Barta bounds for the 2pπ level of FB¹³⁺ at R = 0.8

An electron in ℝ³ has H = −½Δ − 9/r_A − 5/r_B in atomic units, with A and B fixed 0.8 apart. With ξ = (r_A+r_B)/0.8 and η = (r_B−r_A)/0.8, 2pπ is ρe^(iφ)f(ξ)g(η), in cylindrical ρ and φ, where f has no node and g has no node. We enclose its energy E without any integral.

Bounds are rounded outwards (lower ones down, upper ones up). Gaps come from the printed bounds.

The atomic ψ = ρe^(iφ)exp(−(9/2)r_A) has Hψ/ψ = −81/8 − 5/r_B, which has no floor. With both cusps, ρe^(iφ)exp(−(9/2)r_A − (5/2)r_B) has Hψ/ψ = −53/4 − (45/4)cos θ, where AB subtends θ at the electron, so −49/2 ≤ E ≤ −2.

For E = −(25/8)p², 2r_Ar_B(H−E) acts on fg as the sum of
X = −(ξ²−1)∂² − 4ξ∂ + p²(ξ²−1) − 11.2ξ and Y = −(1−η²)∂² + 4η∂ + p²(1−η²) − 3.2η.
X's lowest eigenvalue α and Y's lowest β grow with p and cancel at 2pπ, so α + β ≥ 0 at some p proves E ≥ −(25/8)p². By Barta's inequality they lie within the ranges of Xf/f and Yg/g for positive trial functions.

From below, take p = 2.275, t = (ξ−1)/(ξ+1) in [0,1), and f = (ξ+1)^(0.47) e^(−2.275ξ)h(t). Then Xf/f has the term (4.55×2.47 − 11.2)ξ ≥ 0.0385, and the rest is −3.0785 − 0.6909t − [t(1−t)²h″ + (2 − 10.16t − 0.94t²)h′]/h. Put h = exp(∫v dt) with v = 0.06. That makes the rest
−3.1985 − 0.0849t + 0.0636t² − 0.0036t³,
whose turning and end values are −3.19850 at t = 0, −3.22801 at 0.71 and −3.22340 at 1. Adding the ξ term's 0.0385, α ≥ −3.1896.
Put g = exp(∫v dη) with v = 1.06 + 0.81η − 0.27η². Then Yg/g = 5.17563 − 3.2η − 5.17563η² − (1−η²)(1.9336 + 1.1772η + 0.0837η² − 0.4374η³ + 0.0729η⁴) + 4η(1.06 + 0.81η − 0.27η²)
= 3.24203 − 0.1372η − 0.08573η² + 0.5346η³ + 0.0108η⁴ − 0.4374η⁵ + 0.0729η⁶,
whose turning and end values are 3.28000 at η = −1, 3.18984 at −0.79, 3.26311 at −0.25, 3.20374 at 0.40, 3.23153 at 0.82 and 3.20000 at 1. So β ≥ 3.1898, α + β ≥ 0.0002, and E ≥ −(25/8)(2.275)² ≥ −16.18. Here and below, coefficients are shown rounded, but each step and value uses the exact ones.

From above, take p = 2.262, and f = (ξ+1)^(0.47) e^(−2.262ξ)h(t). Then Xf/f has the term (4.524×2.47 − 11.2)ξ ≤ −0.02572, and the rest is −3.0663 − 0.6909t − [t(1−t)²h″ + (2 − 10.108t − 0.94t²)h′]/h. Put h = exp(∫v dt) with v = 0.06. That makes the rest
−3.1863 − 0.0880t + 0.0636t² − 0.0036t³,
whose turning and end values are −3.1863 at t = 0, −3.2180 at 0.74 and −3.2143 at 1. Adding the ξ term's −0.02572, α ≤ −3.212.
Put g = exp(∫v dη) with v = 1.07 + 0.78η − 0.27η². Then Yg/g = 5.1166 − 3.2η − 5.1166η² − (1−η²)(1.9249 + 1.1292η + 0.0306η² − 0.4212η³ + 0.0729η⁴) + 4η(1.07 + 0.78η − 0.27η²)
= 3.1917 − 0.0492η − 0.1023η² + 0.4704η³ − 0.0423η⁴ − 0.4212η⁵ + 0.0729η⁶,
whose turning and end values are 3.1200 at η = −1, 3.0627 at −0.84, 3.1954 at −0.13, 3.1791 at 0.31, 3.1962 at 0.71 and 3.1200 at 1. So β ≤ 3.197, α + β ≤ −0.015, and E ≤ −(25/8)(2.262)² ≤ −15.989.

At p = 2.275, α's floor −3.1896 becomes −3.74 without the coefficient 0.06. At p = 2.275, β's floor 3.1898 becomes −1.04 without the coefficient 1.06, −0.04 without the coefficient 0.81 and 2.20 without the coefficient −0.27. Without (ξ+1)^(0.47), Xf/f would fall like −2.1ξ and give no bound.

Tuning p and the polynomials in the two exponents, of the listed degrees in t and η, gives these bounds on E. It starts from a fit to the finite-difference results below. The slack is how far the floors lie under α and β at the true p.
degrees | lower | upper | gap/(−E) | slack under α, β | time
0, 0 | −36.6 | −12.6 | 149% | 0.6, 6 | 3 ms
0, 1 | −24.6 | −15.3 | 58% | 0.6, 3 | 30 ms
1, 2 | −16.47 | −15.88 | 3.7% | 0.0007, 0.3 | 50 ms
1, 3 | −16.103 | −16.040 | 0.39% | 0.0007, 0.02 | 60 ms
2, 4 | −16.079 | −16.059 | 0.12% | 3×10⁻⁵, 0.004 | 60 ms
3, 6 | −16.07268 | −16.07209 | 0.0037% | <10⁻⁶, 0.0002 | 70 ms
4, 8 | −16.07240 | −16.07227 | 0.00081% | <10⁻⁶, 4×10⁻⁵ | 0.1 s

Finite differences, uncertified, give E ≈ −16.0723 and α = −β ≈ −3.201. At degree 3, the best Yg/g touches its floor at −0.78 (weight 0.07), 0.41 (weight 0.76) and 1.00 (weight 0.17), the weights being the Lagrange multipliers of the search for the highest floor. As a distribution these have ⟨η⟩ = 0.43 and ⟨η²⟩ = 0.34, against the true 0.42 and 0.33.